Ising triangular-lattice fragment of seven spins with a mode that reaches two spins

With Pauli matrices X, Y, Z, and no cut-off on the quanta, whose energy is the unit,
H = h + a†a + gV(a + a†), g = 1,
h = 0.5(X₁ + X₂ + X₃ + X₄ + X₅ + X₆ + X₇) + 0.5(Z₁Z₂ + Z₂Z₃ + Z₃Z₄ + Z₃Z₅ + Z₃Z₆ + Z₄Z₅ + Z₄Z₆ + Z₆Z₇),
V = Z₂ + Z₆.
Enclose the lowest energy E.

Bounds are rounded outwards (lower ones down, upper ones up). Gaps come from the printed numbers.

h has the lowest level −4.336. With |A|² = A†A, dropping |a + gV|² leaves h − V² ≥ −8.004, where
V² = 2 + 2Z₂Z₆.
The bound ignores the commutators
C = [h, V] = −i(Y₂ + Y₆),
D = [V, C] = −2(X₂ + X₆),
C†C = 2 + 2Y₂Y₆.

Eigenstates have ⟨[H, Va]⟩ = ⟨(C − V)a − gV²⟩ = 0. Adding cg times this and its adjoint turns the square into |a + g(1 − c)V − gcC|², and leaves h − g²[(1 + c²)V² − c(1 − c)D + c²C†C]. Its lowest level, a lower bound on E for any c, is at least −7.990 at c = 0.02, −7.986 at 0.03, −7.982 at 0.05, −7.998 at 0.1 and −8.057 at 0.15 (near the best of eleven values tried, 40 ms in all). For c = 0.05 the operator is
h − 1.0025V² + 0.0475D − 0.0025C†C = −2.01 + 0.5(X₁ + X₃ + X₄ + X₅ + X₇) + 0.405(X₂ + X₆) + 0.5(Z₁Z₂ + Z₂Z₃ + Z₃Z₄ + Z₃Z₅ + Z₃Z₆ + Z₄Z₅ + Z₄Z₆ + Z₆Z₇) − 0.005Y₂Y₆ − 2.005Z₂Z₆.

The adiabatic bound works with the coordinate q = (a + a†)/2 instead. The zero-point energy of an oscillator of frequency κ gives a†a ≥ (1 − κ²)q² − (1 − κ)/2, and what is left can be minimized at each q. The lowest level of h + 2qV is concave in q, so it lies above its chords, and its slope is at most 4 in size. At q = 0, ±0.4, …, ±2.4 it is at least −4.336, −5.653, −7.2, −8.775, −10.36, −11.95, −13.542. With κ = 0.05 the worst piece is −4 − 3.975q + 0.9975q² − 0.475, at q ≈ 1.992, so E ≥ −8.436. A finer and wider grid gives −8.435 at κ = 0.05, and a coherent state at q = 2 gives E ≤ −7.949.

Ritz gives −5.615 with 1 quantum, −6.442 with 2, −7.341 with 4, −7.892 with 8 and −7.951437 with 16. From below, E ≥ x if every 128×128 pivot Fₙ = h + n − x − (n + 1)g²VFₙ₊₁⁻¹V is positive, where a completed square shows Fₙ ≥ n/2 for large n. With that and Ritz at 36 quanta, E is in [−7.9514479, −7.9514478] (0.4 s). Relative to the shift from h's level (≈ 3.62) the gaps are 1.5% (square), 0.84% (commutator) and 13% (adiabatic).

uncertified means | h | V² | D | C†C
lowest level at c = 0 | −4.08 | 3.92 | 0.85 | 1.64
at c = 0.05 | −4.05 | 3.95 | 0.68 | 1.67
Ritz state, with ⟨a†a⟩ ≈ 4.0 | −3.99 | 3.98 | 0.43 | 2.00

As g varies, with the lower bounds on the left:
g | square | commutator (c) | adiabatic (κ) | E | coherent state
0.25 | −4.519 | −4.505 (0.15) | −4.709 (0.6) | [−4.479, −4.478] | −4.406
0.5 | −5.146 | −5.118 (0.1) | −5.473 (0.25) | [−5.062, −5.061] | −5.035
0.75 | −6.307 | −6.280 (0.1) | −6.701 (0.1) | [−6.235, −6.234] | −6.227
1 | −8.004 | −7.982 (0.05) | −8.435 (0.05) | [−7.952, −7.951] | −7.949
1.5 | −12.953 | −12.940 (0.03) | −13.421 (0.05) | [−12.924, −12.923] | −12.923
2 | −19.931 | −19.923 (0.02) | −20.413 (0) | [−19.914, −19.913] | −19.912